An electron in a hexagonal nanocrystal with 12 facets

In nm, the crystal is cut out by x − z ≤ 5 and x + z ≤ 5, with their images under rotations by 60° about z. Bound the lowest eigenvalue λ of the continuum −∇² with hard walls, and the confinement energy 38.1λ/m meV for an effective mass of m = 0.13 electron masses.

Bounds are rounded outwards (lower ones down, upper ones up). Gaps, percentages and energies in meV come from the printed bounds.

facet | copies | corners | area | distance from (0, 0, 0) | copies×area/distance
x − z = 5 | 6 | (0, 0, −5), (5, 5√3/3, 0), (5, −5√3/3, 0) | 25√6/3 | 5√2/2 | 20√3
x + z = 5 | 6 | (5, −5√3/3, 0), (5, 5√3/3, 0), (0, 0, 5) | 25√6/3 | 5√2/2 | 20√3

The volume is 250√3/3 + 250√3/3 = 500√3/3, and a ball of that volume has a lower level (Faber–Krahn), so λ ≥ 0.5871. A trial state that is constant on scaled copies of the surface gives λ ≤ π²Σ(area/distance)/(3×volume) ≈ π²×69.282/(3×288.68), at most 0.7896.

The section at height z has the area S = 50√3 + 20√3 z + 2√3 z² for −5 ≤ z ≤ 0 and 50√3 − 20√3 z + 2√3 z² for 0 ≤ z ≤ 5. By Faber–Krahn in the plane it costs at least V = (2.4048255…)²π/S, so the lowest level of −f″ + Vf is a lower bound. With each slab's least V, integrate −f″ + Vf = 0.497f downwards from f(5) = 0:

down to z | largest S | V ≥ | −f′/f
4.5 | 0.8660 | 20.9 | 4.62
4 | 3.464 | 5.24 | 2.36
3.5 | 7.794 | 2.33 | 1.56
3 | 13.86 | 1.31 | 1.12
2.5 | 21.65 | 0.839 | 0.833
2 | 31.18 | 0.582 | 0.619
1.5 | 42.44 | 0.428 | 0.446
1 | 55.43 | 0.327 | 0.293
0.5 | 70.148 | 0.259 | 0.149
0 | 86.60 | 0.209 | 0.0017
−0.5 | 86.60 | 0.209 | −0.146
−1 | 70.148 | 0.259 | −0.289
−1.5 | 55.43 | 0.327 | −0.439
−2 | 42.44 | 0.428 | −0.608
−2.5 | 31.18 | 0.582 | −0.810
−3 | 21.65 | 0.839 | −1.06
−3.5 | 13.86 | 1.31 | −1.36
−4 | 7.794 | 2.33 | −1.37
−4.5 | 3.464 | 5.24 | 0.724
−5 | 0.8660 | 20.9 | 4.45

With no node, λ ≥ 0.497. Among states even under x → −x and y → −y, Liu's Crouzeix–Raviart bound (11728 faces) puts the first two levels above 0.601 and 1.21. Given the second, Lehmann–Goerisch turns each Ritz upper bound into a lower one, here with polynomials on 40 tetrahedra:

degree | functions | lower | upper | gap/upper | time
2 | 53 | 0.628 | 0.665 | 5.6% | 20 ms
3 | 178 | 0.6467 | 0.6489 | 0.34% | 30 ms
4 | 422 | 0.64773 | 0.64810 | 0.057% | 50 ms
6 | 1427 | 0.647930 | 0.647982 | 0.0080% | 0.2 s

With 0.647930 ≤ λ ≤ 0.647982, the energy is 189.893 to 189.909 meV, of which Faber–Krahn proves 91% and the slices 77%. The lowest level that is odd under x → −x lies in [1.2514, 1.2526], by the same method, so it is 176.84 to 177.22 meV higher.